Freezing one spin at a time: a lower bound for an 11-site piece of the triangular lattice in the Hubbard model

The sites, with one orbital each, lie on a triangular grid:

 1   2   3
   4   5   6
 7   8   9  10
      11

The 20 nearest-neighbour bonds are 1–2–3, 4–5–6, 7–8–9–10, 1–4, 2–4, 2–5, 3–5, 3–6, 4–7, 4–8, 5–8, 5–9, 6–9, 6–10, 8–11 and 9–11. The Hamiltonian is H = −t Σ hᵢⱼ + U Σ nᵢ↑nᵢ↓, where hᵢⱼ = Σσ (c†ᵢσ cⱼσ + h.c.) hops along a bond. Here t = 1 and U = 3, so energies are in units of t.

We bound E₀, the lowest energy of this finite lattice model with eight electrons, from below using only 11×11 matrices.

Bounds are rounded outwards (lower ones down, upper ones up), unless marked “about”. Gaps and percentages come from the printed numbers.

The one-electron levels are −4.138, −2.170, −1.769, −0.420, −0.311, 0.567, 1, 1.481, 1.582, 2 and 2.179, so eight free electrons close a shell below a gap of 0.109. Minimizing the one-body part and the interaction separately gives about −16.99. From above, the best determinant found, with Sᶻ = 1, gives −13.112 and a Lanczos vector of spin 1 over 108,900 determinants gives E₀ ≤ −13.814, a correlation energy of 0.702.

Every multiplet has a state with four electrons of each spin. Write H = H↑ + H↓, where H↑ has the up spins' one-body terms and half of the interaction. The down electrons don't move in H↑ (a Falicov–Kimball model), so its minimum is found by freezing them on four sites, raising those by 1.5, and filling the lowest four levels. H↓ has the same minimum. There are 330 patterns, in 174 symmetry classes, and all were bounded in interval arithmetic in <0.01 s. These are the lowest eight and the highest two. A bond is cut if just one of its ends holds a frozen electron.

frozen on | equivalent patterns | bonds cut | moving electrons there | energy ≥
{2, 6, 7, 11} | 1 | 12 | 0.64 | −7.2299
{2, 5, 7, 11} | 2 | 12 | 0.64 | −7.2293
{1, 3, 5, 10} | 1 | 11 | 0.59 | −7.2244
{4, 5, 7, 11} | 2 | 11 | 0.65 | −7.2074
{4, 6, 7, 11} | 2 | 11 | 0.66 | −7.1900
{1, 5, 7, 11} | 2 | 12 | 0.62 | −7.1803
{4, 7, 9, 11} | 1 | 10 | 0.66 | −7.1768
{2, 4, 7, 11} | 2 | 9 | 0.68 | −7.1659
{4, 5, 8, 9} | 1 | 11 | 0.97 | −6.6695
{2, 4, 8, 9} | 2 | 13 | 0.98 | −6.6582

With {2, 6, 7, 11} frozen, the filled levels are −3.832, −1.773, −1.232 and −0.392, and the next is 0.543. Before rounding, the filled levels add up to the table's first energy, so E₀ ≥ 2×(−7.2299) = −14.4598. That closes 80% of the distance from −16.99 to the upper bound and leaves 92% of the correlation energy.

Nothing yet makes the frozen and the moving electrons share one density, as the two spins do at Sᶻ = 0 in any multiplet. Adding Σ wᵢ(nᵢ↑ − nᵢ↓) to H↑ and subtracting it from H↓ leaves H unchanged, and keeps the halves mirror images. A moving electron now pays wᵢ and a frozen one −wᵢ. The table gives mean densities per spin and site for the pattern above, each rounded on its own, and tuned values of w, with w₁ = 0.

equivalent sites | frozen | moving | trial state | w
1, 10 | 0 | 0.56 | 0.39 | 0
2, 6 | 1 | 0.21 | 0.35 | 0.09
3 | 0 | 0.52 | 0.35 | 0.04
4, 9 | 0 | 0.42 | 0.36 | 0.11
5 | 0 | 0.38 | 0.31 | 0.04
7, 11 | 1 | 0.11 | 0.39 | −0.04
8 | 0 | 0.50 | 0.38 | 0.13

lowest patterns now | bonds cut | filled levels' sum ≥ | Σw over the pattern | energy ≥
{1, 2, 6, 8} | 13 | −6.8011 | 0.31 | −7.1111
{2, 6, 7, 11} | 12 | −7.0091 | 0.1 | −7.1091
{1, 3, 5, 9} | 12 | −6.9182 | 0.19 | −7.1082
{1, 3, 5, 8} | 12 | −6.8976 | 0.21 | −7.1076
{1, 3, 4, 9} | 13 | −6.8465 | 0.26 | −7.1065
{1, 3, 8, 10} | 12 | −6.9359 | 0.17 | −7.1059

So E₀ ≥ 2×(−7.1111) = −14.2222, and the gap shrinks by 37%, to 58% of the correlation energy. For other U and electron numbers N the same steps give:

U | N | a lowest pattern at w = 0 | bonds cut | E₀ ≥ | with tuned w | E₀ ≤ (determinant)
−4 | 8 | {1, 3, 8, 10} | 12 | −26.198 | −26.030 | −23.814
0.5 | 8 | {2, 6, 7, 11} | 12 | −16.475 | −16.353 | −16.230
2 | 8 | {2, 6, 7, 11} | 12 | −15.161 | −14.952 | −14.316
4 | 8 | {1, 3, 5, 10} | 11 | −13.908 | −13.625 | −12.010
8 | 8 | {1, 3, 5, 10} | 11 | −12.420 | −12.019 | −9.102
16 | 8 | {1, 6, 7, 11} | 10 | −11.117 | −10.702 | −6.849
3 | 2 | {1} | 2 | −8.221 | −7.991 | −7.896
3 | 4 | {7, 11} | 4 | −12.335 | −11.804 | −11.352
3 | 6 | {1, 7, 10} | 6 | −15.000 | −14.238 | −13.575
3 | 10 | {2, 4, 5, 6, 9} | 12 | −12.893 | −12.463 | −10.809
3 | 12 | {2, 4, 5, 6, 8, 9} | 11 | −9.671 | −8.432 | −6.659
3 | 14 | {2, 3, 4, 5, 6, 8, 9} | 8 | −3.929 | −2.682 | −1.055